He⁺ in a spherical cavity with a harmonic potential: local-energy bounds

In atomic units, H = −½∇² − 2/r + 0.125r² acts in the 3D continuum region r < 1.5, with ψ = 0 at r = 1.5. Bound E, the lowest level with ℓ = 2, from both sides. Levels are counted within that sector.

Bounds, including intermediate ones, are rounded outwards (lower ones down, upper ones up). Gaps and shortfalls come from the printed numbers.

The term 0.125r² is at least 0. Removing the wall at r = 1.5 lowers every level, to the Coulomb level n = 2 + 1 = 3, so E ≥ −2²/(2·3²) ≥ −0.2223. A share 0.17 of the kinetic energy holds −2/r above its level n = 3, −(2/9)/0.17. The other 0.83 sees the empty cavity, whose lowest level exceeds 7.381, so E ≥ 0.83·7.381 − (2/9)/0.17 ≥ 4.819. The tangent 2/r ≤ (9/8)/r² + 8/9 turns the empty cavity's Bessel order 5/2 into 2. That function's first positive zero exceeds 5.135, so E ≥ 5.135²/4.5 − 8/9 ≥ 4.970.

Put r = 1.5x and write the radial function as r² f(x). On 0 < x < 1,
  Hf = [−64x f″ − 384f′ − (384 − 81x³)f]/(288x).
The boundary condition is f(1) = 0. If f > 0 inside, E lies between the extremes of the local energy e = Hf/f (Barta). For e to stay finite, f needs f′(0) = −f(0) (the cusp) and f″(1) = −6f′(1).

For f = a₀ + a₁x + a₂x² + a₃x³ that means a₀ + a₁ = 0, a₀ + a₁ + a₂ + a₃ = 0 and 3a₁ + 7a₂ + 12a₃ = 0, so f = 5 − 5x − 3x² + 3x³ = (1 − x)(5 − 3x²). Then e = (512 + 128x + 45x² − 27x⁴)/(160 − 96x²), which is least at x = 0 and greatest at x = 1, so 3.2 ≤ E ≤ 329/32.

Degree 4 allows:
  f = (1 − x)(4 − 6x² + 3x³) = 4 − 4x − 6x² + 9x³ − 3x⁴,
  f′ = −4 − 12x + 27x² − 12x³,
  f″ = −12 + 54x − 36x²,
  288x·Hf = 6912x − 11520x² + 3780x³ + 828x⁴ − 486x⁵ + 729x⁶ − 243x⁷,
  e = (768 − 512x − 92x² − 54x⁴ + 27x⁵)/(128 − 192x² + 96x³).
Expand both polynomials in x^j(1 − x)^(5 − j):
j | numerator | denominator | ratio
0 | 768 | 128 | 6.00
1 | 3328 | 640 | 5.20
2 | 5540 | 1088 | 5.09
3 | 4332 | 800 | 5.42
4 | 1462 | 256 | 5.71
5 | 137 | 32 | 4.28
The denominators are positive, so f has no other zero and e is a weighted mean of the ratios. Rows 5 and 0 prove 4.28 ≤ E ≤ 6.00.

Degree 6 does better:
  f = (1 − x)(35 − 45x² + 3x³ + 26x⁴ − 10x⁵) = 35 − 35x − 45x² + 48x³ + 23x⁴ − 36x⁵ + 10x⁶,
  f′ = −35 − 90x + 144x² + 92x³ − 180x⁴ + 60x⁵,
  f″ = −90 + 288x + 276x² − 720x³ + 300x⁴,
  288x·Hf = 53760x − 56448x² − 68589x³ + 103533x⁴ − 32061x⁵ + 48x⁶ + 1863x⁷ − 2916x⁸ + 810x⁹,
  e = (17920 − 896x − 23759x² + 10752x³ + 65x⁴ + 81x⁵ + 702x⁶ − 270x⁷)/(3360 − 4320x² + 288x³ + 2496x⁴ − 960x⁵).
Expand both polynomials in x^j(1 − x)^(7 − j):
j | numerator | denominator | ratio
0 | 17920 | 3360 | 5.3333
1 | 124544 | 23520 | 5.2952
2 | 347185 | 66240 | 5.2413
3 | 505717 | 96288 | 5.2521
4 | 414763 | 78048 | 5.3142
5 | 190078 | 35616 | 5.3369
6 | 45336 | 8640 | 5.2472
7 | 4595 | 864 | 5.3183
Rows 2 and 5 prove 5.2413 ≤ E ≤ 5.3369. Subdivision sharpens that to 5.2717 ≤ E ≤ 5.3334, with e least near x = 0.36.

The next level in the sector is Δ ≈ 10.5 higher. Polynomials fitted to flatten e about a numerical solution's energy, checked exactly, give:
degree | lower | upper | gap/Δ | seconds
5 | 5.08 | 5.49 | 0.039 | 0.007
7 | 5.282 | 5.296 | 0.0013 | 0.01
9 | 5.28907 | 5.28928 | 2.0e-5 | 0.02
11 | 5.2891764 | 5.2891788 | 2.3e-7 | 0.02

At E ≈ 5.2892 the eigenfunction's series begins 1 − x − 1.27x² + 1.31x³ + 0.658x⁴ − 0.728x⁵, and f/35 begins 1 − x − 1.29x² + 1.37x³ + 0.657x⁴ − 1.03x⁵. The printed f of degree 6 has ⟨r⟩ ≈ 0.9467, against 0.9464 for the eigenfunction (both uncertified). Its bounds are 0.0059 Δ apart, while its mean energy is only 6.0e-7 Δ above E (from unrounded values). The comparison bounds fall short of the best upper bound by 0.52 Δ (free atom), 0.045 Δ (shared kinetic energy) and 0.030 Δ (inverse-square tangent).

The sector's lowest level of H + gr² is concave in g, with slope ⟨r²⟩. Local-energy bounds put it above 5.38321 at g = 0.1, above 5.19484 at g = −0.1 and below 5.28918 at g = 0. The two chords give 0.9403 ≤ ⟨r²⟩ ≤ 0.9434.